Temple's bound with a proved gap for a 12-site piece of the triangular lattice in the Hubbard model

The sites, with one orbital each, lie on a triangular grid:

 1   2   3
   4   5       6   7
         8   9  10  11
                  12

The 18 nearest-neighbour bonds are 1–2–3, 4–5, 6–7, 8–9–10–11–12, 1–4, 2–4, 2–5, 3–5, 5–8, 6–9, 6–10, 7–10, 7–11 and 10–12. The Hamiltonian is H = −t Σ hᵢⱼ + Σ εᵢnᵢ + U Σ nᵢ↑nᵢ↓, where hᵢⱼ = Σσ (c†ᵢσ cⱼσ + h.c.) hops along a bond. Here t = 1 and U = 8, so energies are in units of t. The site energy εᵢ is 2 on site 12, and 0 elsewhere.

With four electrons and total spin 0, this finite lattice model has 1,716 multiplets, with energies E₀ ≤ E₁ ≤ …. We bound E₀ from both sides, using only products of the Hamiltonian with vectors.

Bounds are rounded outwards: lower ones (including Temple's ρ) down, and upper ones (the mean energies) up. Differences and percentages come from the printed numbers.

Temple's inequality says that a state with mean energy m and variance σ² gives E₀ ≥ m − σ²/(ρ − m), provided that m < ρ ≤ E₁. It follows from ⟨(H − E₀)(H − ρ)⟩ ≥ 0. A Ritz value for E₁ is an upper bound, so it can't serve as ρ. But the repulsion is positive, so no level Eⱼ falls as U grows, and at U = 0 all are known. The one-electron levels are −3.1690, −2.9997, −1.2548, −0.6592, −0.2098, 0.3105, 0.7358, 1.4500, 1.4887, 1.5676, 2.0107 and 2.7293. Listing their occupations from the lowest up, the free singlets begin:

level | occupations | energy
E₀ | 22 | −12.3374
E₁ | 211 | −10.5925
E₂ | 121 | −10.4232
E₃ | 2101 | −9.9969
E₄ | 1201 | −9.8276
E₅ | 21001 | −9.5475

The free E₁ gives ρ = −10.593, but at U = 8 the best trial state has m = −10.665827, which leaves little room. So start from E₃ ≥ −9.997 and raise U in steps, with the start and the steps planned from the numerical low spectrum up to the final U. Eⱼ ≥ x means that at most j levels lie below x, so finding i of them in a window under x leaves at most j − i below the window, there and at all larger U. Residuals verify each value to 10⁻⁴ (0.02 s in all, without the planning).

U | known | eigenvalues found below that | conclusion
1.2 | E₃ ≥ −9.997 | −10.0031 | E₂ ≥ −10.004
2 | E₂ ≥ −10.004 | −10.0188 | E₁ ≥ −10.019

So ρ = −10.019 is valid at U = 8, whereas such a chain from E₂ is estimated to end near −10.44. The trial states are Lanczos vectors grown from the free ground singlet, which has Σ⟨nᵢ↑nᵢ↓⟩ = 0.01149 + 0.08289 + 0.01381 + 0.04147 + 0.06218 + 0.03368 + 0.03585 + 0.00201 + 0.01561 + 0.10057 + 0.01997 + 0.00111 = 0.42064, and so m ≈ −12.3374 + 8×0.42064. The tridiagonal matrix begins with −8.97, 3.47, 12.81, −0.54, 6.91 on its diagonal and 4.60, 5.02, 8.26, 4.14 beside it. Lehmann's bound is Temple's for the vector of the same Krylov space that makes it highest. Widths are shares of the 1.69 that m gains in all.

Lanczos steps | m ≥ E₀ | σ² | ρ − m | Temple | width | Lehmann | width
0 | −8.972 | 21.2 | −1.047 | no bound | – | no bound | –
1 | −10.491 | 2.47 | 0.472 | −15.8 | 314% | −15.4 | 290%
2 | −10.603 | 0.348 | 0.584 | −11.20 | 35% | −11.12 | 31%
3 | −10.6529 | 0.119 | 0.6339 | −10.85 | 12% | −10.79 | 8.1%
4 | −10.6607 | 0.0301 | 0.6417 | −10.708 | 2.8% | −10.695 | 2.0%
6 | −10.66478 | 0.00503 | 0.64578 | −10.6726 | 0.46% | −10.6699 | 0.30%
8 | −10.66563 | 0.00141 | 0.64663 | −10.6679 | 0.13% | −10.6667 | 0.063%
10 | −10.66580 | 0.000216 | 0.64680 | −10.66614 | 0.020% | −10.66599 | 0.011%
12 | −10.66582417 | 0.0000245 | 0.64682417 | −10.665863 | 0.0023% | −10.665847 | 0.0014%
15 | −10.665827 | 0.0000015 | 0.646827 | −10.665830 | 0.00018% | −10.665829 | 0.00012%

Taking E₀ ≈ −10.665827, after three steps the upper bound is off by 0.0129 and Temple's by 0.18. The inequality allows the admixed states to sit at ρ, 0.647 above E₀, while their typical excitation energy σ²/(m − E₀) is 0.119/0.0129 ≈ 9.2. The numerical E₁ ≈ −9.234 in place of ρ would narrow Temple's last bracket by a factor of 2.21. Temple's last bound is −10.665830, and Lehmann's best gives −10.665829 ≤ E₀ ≤ −10.665827. This singlet is nondegenerate, with the next at least 0.646827 higher.